Ising model on the quartz net, with J₁, J₂, J₃, J₄ and J₄′

The infinite quartz net has sites (1,0,0), (0,1,1), (1,1,2), repeated with periods (2,0,0), (0,2,0) and (0,0,3), with metric R² = 2x² + 2xy + 2y² + z². Each site has a spin σ = ±1, and H = Σ J σᵢσⱼ, counting each pair once, with couplings labelled by symmetry class.

class | R² | example | pairs per site
1 | 3 | (1,0,0) to (0,1,1) | 2
2 | 6 | (1,0,0) to (1,1,2) | 2
3 | 7 | (−1,0,0) to (0,1,1) | 2
4 | 8 | (1,0,0) to (1,2,0), ends share 1 class-1 neighbour | 2
4′ | 8 | (−1,0,0) to (1,0,0), ends share no class-1 neighbours | 1

Bound the ground-state energy per site, E₀, for (J₁, J₂, J₃, J₄, J₄′) = (3, 1, −1, 1, −1), (−8, 4, 4, −3, 8), (−6, 3, −1, 2, 2) and (8, 5, 5, 1, 8).

With spatial averages C = ⟨σᵢσⱼ⟩, the energy per site is E = 2J₁C₁ + 2J₂C₂ + 2J₃C₃ + 2J₄C₄ + J₄′C₄′. An inequality that holds in every state of a small cluster can be averaged over all the cluster's symmetry images. That makes it a linear constraint on these moments in any configuration, periodic or not. Below, a, b, c, … are the values on a cluster's sites, in order, and brackets give the classes of their pairs. Each step adds a constraint that the last optimum violates, and minimizes E again. The steps were picked from a wider search, with the final certificate known.

For (3, 1, −1, 1, −1), E = 6C₁ + 2C₂ − 2C₃ + 2C₄ − C₄′. Term by term, E ≥ −13 at the moments (C₁, C₂, C₃, C₄, C₄′) = (−1, −1, 1, −1, 1).
On the triangle a (1,0,0), b (−1,2,0), c (0,1,1) [ac, bc in class 1; ab in 4], ⟨(a+b+c)²⟩ = 3 + 4C₁ + 2C₄ ≥ 1, as the sum is odd, so L₁ = 1 + 2C₁ + C₄ ≥ 0. It was −2 at the last optimum; now linear programming gives E ≥ −9 at (−1, −1, 1, 1, 1).
On the triangle a (−1,0,0), b (1,0,0), c (0,1,1) [bc in 1; ac in 3; ab in 4′], (b+c−a)² ≥ 1 gives L₂ = 1 + C₁ − C₃ − C₄′ ≥ 0. It was −2; now E ≥ −7 at (−1, −1, 1, 1, −1).
On (1,0,0), (0,1,1), (1,1,2) [ab, bc in 1; ac in 2], (a+b+c)² ≥ 1 gives L₃ = 1 + 2C₁ + C₂ ≥ 0. It was −2; now E ≥ −6 at (0, −1, 1, −1, 0).
On (1,0,0), (0,1,1), (1,−1,2) [ab in 1; ac in 2; bc in 3], (a−b+c)² ≥ 1 gives L₄ = 1 − C₁ + C₂ − C₃ ≥ 0. It was −1; now E ≥ −5 at (−1/3, −1/3, 1, −1/3, −1/3).
The certificate is E + 5 = 2L₁ + L₂ + L₃ + L₄, in which no term is negative. From above, a search of periodic cells suggests σ = +1 only where x − y ≡ 0 mod 3 (9-site cell). Per cell 12 of 18, 12 of 18, 0 of 18, 12 of 18 and 6 of 9 pairs are antiparallel, which matches the optimum, so E₀ = −5.
Relative to the ordering energy (a uniformly random configuration’s energy minus this one’s), 5, the gap went 160%, 80%, 40%, 20%, 0, and dropping one constraint reopens it to 40% (L₁), 27% (L₂), 40% (L₃) or 20% (L₄). For general couplings the multipliers are 2J₄ on L₁, −J₄′ on L₂, (2J₁ + 2J₂ − 4J₄ + J₄′)/3 on L₃, (4J₂ + 4J₄ − 2J₁ − J₄′)/3 on L₄ and (2J₁ − 4J₂ − 6J₃ − 4J₄ + 4J₄′)/3 on (1 − C₃). Varying J₃ alone, the proof holds for J₃ ≤ −1.

For (−8, 4, 4, −3, 8), E = −16C₁ + 8C₂ + 8C₃ − 6C₄ + 8C₄′. With L₁ to L₄, E ≥ −46 at (1, −1, −1, 1, −1).
On the sites of L₃, (a−b+c)² ≥ 1 gives L₅ = 1 − 2C₁ + C₂ ≥ 0. It was −2; now E ≥ −30 at (1, 1, −1, 1, −1).
On (1,0,0), (1,2,0), (0,1,1) [ac in 1; bc in 3; ab in 4], (b+c−a)² ≥ 1 gives L₆ = 1 − C₁ + C₃ − C₄ ≥ 0. It was −2; now E ≥ −24 at (0, −1, −1, 0, −1).
On the sites of L₂, (a+b+c)² ≥ 1 gives L₇ = 1 + C₁ + C₃ + C₄′ ≥ 0. It was −1; now E ≥ −22 at (0, −1, 0, 1, −1).
On (1,0,0), (3,0,0), (1,2,0) [ac, bc in 4; ab in 4′], (a+b−c)² ≥ 1 gives L₈ = 1 − 2C₄ + C₄′ ≥ 0. It was −2; now E ≥ −20 at (1/2, 0, −1/2, 0, −1).
The certificate is E + 20 = 8L₅ + 4L₆ + 4L₇ + L₈ + 3(1 + C₄′). Take σ = −1 only at (1,1,−1), (3,1,−1), (1,0,0), (3,2,0), (0,1,1), (2,3,1), (1,1,2), (1,3,2), (1,0,3), (1,2,3), (0,1,4), (2,1,4), with periods (4,0,0), (0,4,0), (0,0,6) (24-site cell). Per cell 12 of 48, 24 of 48, 36 of 48, 24 of 48 and 24 of 24 pairs are antiparallel, which matches the optimum, so E₀ = −20.
Relative to the ordering energy, 20, the gap went 130%, 50%, 20%, 10%, 0, and dropping one constraint reopens it to 70% (L₅), 20% (L₆), 20% (L₇) or 10% (L₈). The simpler choice of σ = −1 only at (1,1,−1), (1,3,−1), (1,0,0), (1,2,0), (0,1,1), (2,3,1), with periods (2,0,3), (−2,0,3), (0,4,0) (12-site cell) has moments (1/3, −1/3, −1/3, 0, −1), so the certificate's nonzero term is L₆ = 1/3, and it lies 4·(1/3) = 4/3 above the lower bound.

For (−6, 3, −1, 2, 2), E = −12C₁ + 6C₂ − 2C₃ + 4C₄ + 2C₄′. With L₁ to L₈, E ≥ −14 at (1, 1, 1, −1, −1).
On the sites of L₈, (a+b+c)² ≥ 1 gives L₉ = 1 + 2C₄ + C₄′ ≥ 0. It was −2; now E ≥ −10 at (1, 1, 1, −1, 1).
On the sites of L₁, (a+b−c)² ≥ 1 gives L₁₀ = 1 − 2C₁ + C₄ ≥ 0. It was −2; now E ≥ −9 at (1/2, 0, 1/2, 0, −1).
On the sites of L₂, (a+b−c)² ≥ 1 gives L₁₁ = 1 − C₁ − C₃ + C₄′ ≥ 0. It was −1; now E ≥ −26/3 at (1/3, −1/3, 1/3, −1/3, −1/3).
On a (1,1,−1), b (1,0,0), c (−1,2,0), d (1,2,0), e (0,1,1) [ab, ad, be, ce in 1; ae in 2; ac, de in 3; bc, bd in 4; cd in 4′], ⟨(b+c+d−a−e)²⟩ = 5 − 8C₁ + 2C₂ − 4C₃ + 4C₄ + 2C₄′ ≥ 1, so L₁₂ = 2 − 4C₁ + C₂ − 2C₃ + 2C₄ + C₄′ ≥ 0. It was −4/3; now E ≥ −8 at (0, −1, 0, −1, 1).
On (1,0,0), (1,2,0), (1,1,2) [ac, bc in 2; ab in 4], (a+b+c)² ≥ 1 gives L₁₃ = 1 + 2C₂ + C₄ ≥ 0. It was −2; now E ≥ −15/2 at (1/4, −1/2, −1/4, 0, −1).
The certificate is E + 15/2 = 4L₅ + (3/4)L₉ + L₁₂ + (1/2)L₁₃ + (1/4)(1 + C₄′). Take σ = −1 only at (1,1,−4), (1,3,−4), (1,0,−3), (1,2,−3), (2,1,−2), (0,3,−2), (3,1,−1), (3,3,−1), (1,0,0), (3,2,0), (0,1,1), (2,3,1), (1,1,2), (3,1,2), (3,0,3), (1,2,3), (0,3,4), (2,3,4), (1,3,5), (3,3,5), (3,0,6), (3,2,6), (0,1,7), (2,1,7), with periods (4,0,0), (0,4,0), (0,0,12) (48-site cell). Per cell 36 of 96, 72 of 96, 60 of 96, 48 of 96 and 48 of 48 pairs are antiparallel, which matches the optimum, so E₀ = −15/2.
Relative to the ordering energy, 15/2, the gap went 87%, 33%, 20%, 16%, 6.7%, 0, and dropping one constraint reopens it to 23% (L₅), 3.7% (L₉), 16% (L₁₂) or 6.7% (L₁₃). As C₄ = (1/2)L₉ − (1/2)(1 + C₄′), any configuration within ε of E₀ has −2ε ≤ C₄ ≤ (2/3)ε.

For (8, 5, 5, 1, 8), E = 16C₁ + 10C₂ + 10C₃ + 2C₄ + 8C₄′. With L₁ to L₁₃, E ≥ −86/5 at (−1/5, −3/5, −1, 1/5, 1/5).
On the sites of L₄, (a+b+c)² ≥ 1 gives L₁₄ = 1 + C₁ + C₂ + C₃ ≥ 0. It was −4/5; now E ≥ −78/5 at (−1/5, −3/5, −1/5, 1/5, −3/5).
On a (−1,0,0), b (1,0,0), c (−1,2,0), d (0,−1,1), e (0,1,1), f (1,−1,2), g (1,1,2) [ad, be, ce, df, eg in 1; bf, bg in 2; ae, bd, ef in 3; ac, bc, fg in 4; ab, de in 4′; af, cg in a further class 6, with R² = 10; cd, dg in a further class 7, with R² = 15; ag, cf in a further class 9, with R² = 18], ⟨(a+b−c+d+e+f+g)²⟩ = 7 + 6C₁ + 4C₂ + 6C₃ − 2C₄ + 4C₄′ ≥ 1, so L₁₅ = 3 + 3C₁ + 2C₂ + 3C₃ − C₄ + 2C₄′ ≥ 0. It was −4/5; now E ≥ −46/3 at (−1/3, −1/3, −1/3, −1/3, −1/3).
On the sites of L₁₂, ⟨(a+b+c+d+e)²⟩ = 5 + 8C₁ + 2C₂ + 4C₃ + 4C₄ + 2C₄′ ≥ 1, so L₁₆ = 2 + 4C₁ + C₂ + 2C₃ + 2C₄ + C₄′ ≥ 0. It was −4/3; now E ≥ −29/2 at (−1/4, −1/2, 1/4, 0, −1).
The certificate is E + 29/2 = (1/16)L₃ + (37/16)L₈ + (17/8)L₁₃ + (11/8)L₁₅ + (47/16)L₁₆. Take σ = −1 only at (1,1,−4), (3,1,−4), (1,0,−3), (1,2,−3), (0,3,−2), (2,3,−2), (3,1,−1), (3,3,−1), (1,0,0), (1,2,0), (0,1,1), (2,3,1), (3,1,2), (3,3,2), (3,0,3), (1,2,3), (0,1,4), (2,3,4), (1,1,5), (3,1,5), (3,0,6), (1,2,6), (0,3,7), (2,3,7), with periods (4,0,0), (0,4,0), (0,0,12) (48-site cell). Per cell 60 of 96, 72 of 96, 36 of 96, 48 of 96 and 48 of 48 pairs are antiparallel, which matches the optimum, so E₀ = −29/2.
Relative to the ordering energy, 29/2, the gap went 19%, 7.6%, 5.7%, 0, and dropping one constraint reopens it to 0.49% (L₃), 4.8% (L₁₃), 7.6% (L₁₅) or 5.7% (L₁₆). Dropping just L₈ costs nothing. For general couplings the multipliers are (13J₁ + 6J₂ − 5J₃ − 12J₄ − 12J₄′)/16 on L₃, (J₁ − 2J₂ − 25J₃ + 4J₄ + 20J₄′)/16 on L₈, (6J₂ + 4J₄ + 4J₄′ − 3J₁ − 5J₃)/8 on L₁₃, (2J₂ + 9J₃ − J₁ − 4J₄ − 4J₄′)/8 on L₁₅ and (3J₁ − 6J₂ − 11J₃ + 12J₄ + 12J₄′)/16 on L₁₆. Varying J₃ alone, the proof holds for 34/9 ≤ J₃ ≤ 26/5.

The searches whose results were kept took 0.1 s, with candidate clusters and inequalities already listed.